Bosons at fillings 1, 3 and 6 of the lowest Landau level, with Yukawa repulsion and a contact force

Spinless bosons on the infinite plane are confined to the lowest Landau level, with ν particles per flux quantum. Lengths are in magnetic lengths. The pair potential is v(r) = 0.5 exp(−0.2r)/r, with transform v̂(k) = 0.5 × 2π/√(k² + 0.04). A contact force adds the pseudopotential V₀ = 1. We bound ε, the least interaction energy per particle less the uniform mean field, in this projected model.

Bounds are rounded outwards: lower ones and their terms down, and upper ones (the trial states' energies) up. Gaps and percentages come from the printed numbers.

The guiding centres Rⱼ have a structure factor s = ⟨|Σⱼ exp(ik·Rⱼ)|²⟩/N ≥ 0, averaged over angles and without the mean density's peak. Write x = k² and [f] = ∫s f exp(−x/2) dx. A particle has on average aₘ = 2ν − 2(−1)ᵐ + [Lₘ] ≥ 0 partners of relative angular momentum m, with Laguerre's Lₘ(x). The statistics make aₘ = 0 for odd m. With U = 1 + v̂/(4π), ε = ε₀ + [U]/2, where ε₀ = −½∫U exp(−x/2) dx = −1.269, rounded down. Since s ≥ 0, any W ≤ U has [W] ≤ [U]. A certificate is a W whose moment the constraints bound from below. Interval arithmetic proves each inequality for all x > 0.

ν = 1.
W = −0.196L₁ + 0.025L₃ = −0.171 + 0.121x + 0.075x²/2 − 0.025x³/6 ≤ U

x | 0.5 | 1 | 2 | 4 | 7.4 | 10 | 15
U | 1.340 | 1.245 | 1.175 | 1.124 | 1.092 | 1.079 | 1.064
W | −0.102 | −0.017 | 0.188 | 0.646 | 1.089 | 0.622 | −3.981

So [W] = 0.342 + 0.342ν, and ε ≥ −1.269 + 0.342 = −0.927.

ν = 3. Use the same certificate.

So [W] = 0.342 + 0.342ν, and ε ≥ −1.269 + 0.684 = −0.585.

ν = 6. Use the same certificate.

So [W] = 0.342 + 0.342ν, and ε ≥ −1.269 + 1.197 = −0.072.

From above, a condensate with one vortex in each cell of area 2π has ε = νΣU(G²) exp(−G²/2), over nonzero reciprocal vectors. The triangular lattice's first shells, of six each, have G² = 4π/√3 times 1, 3 and 4, where U = 1.093, 1.054 and 1.046. The table sums all shells, unrounded. Laughlin's 1/p state has aₘ = 0 for m < p, so its energy is at most the largest that the constraints then allow.

State | ν = 1 | ν = 3 | ν = 6
triangular vortex lattice | 0.18 | 0.53 | 1.05
square vortex lattice | 0.20 | 0.60 | 1.19
domains of Laughlin's 1/2 and a vortex lattice | 0.38 (lattice at ν = 5/4) | 1.02 (lattice at ν = 13/4) | –

Optimized lower bounds follow, first from the pair constraints up to a given m, and last with one group of them left out.

Constraints | ν = 1 | ν = 3 | ν = 6 | Time
s ≥ 0 alone | −1.27 | −1.27 | −1.27 | –
m ≤ 1 | −1.27 | −1.27 | −1.27 | 0.01 s
m ≤ 3 | −0.93 | −0.59 | −0.07 | 0.04 s
m ≤ 5 | −0.89 | −0.55 | −0.03 | 0.04 s
m ≤ 7 | −0.89 | −0.55 | −0.03 | 0.06 s
m ≤ 11 | −0.88 | −0.54 | −0.02 | 0.08 s
m ≤ 15 | −0.88 | −0.54 | −0.02 | 0.1 s
m ≤ 19 | −0.88 | −0.54 | −0.02 | 0.1 s
m ≤ 19 without the statistics' zeros | −1.27 | −1.27 | −1.27 | –
m ≤ 19 without aₘ ≥ 0 | −0.93 | −0.58 | −0.05 | –

With gaps relative to |ε₀|:
At ν = 1, −0.88 ≤ ε ≤ 0.18 (84%).
At ν = 3, −0.54 ≤ ε ≤ 0.53 (84%).
At ν = 6, −0.02 ≤ ε ≤ 1.05 (84%).

The first amplitudes at the relaxations' optima are uncertified, and 0 means under 0.0005.

m | 0 | 2 | 4 | 6
pseudopotential Vₘ | 1.36 | 0.0927 | 0.0541 | 0.0375
ν = 1: aₘ with pair constraints | 0.72 | 7.38 | 0 | 4.36
in the best trial state | 2.32 | 6.13 | 0 | 8.57
ν = 3: aₘ with pair constraints | 5.35 | 19.71 | 0 | 20.59
in the best trial state | 6.96 | 18.39 | 0 | 25.71
ν = 6: aₘ with pair constraints | 12.30 | 38.12 | 0 | 46.07
in the best trial state | 13.92 | 36.79 | 0 | 51.43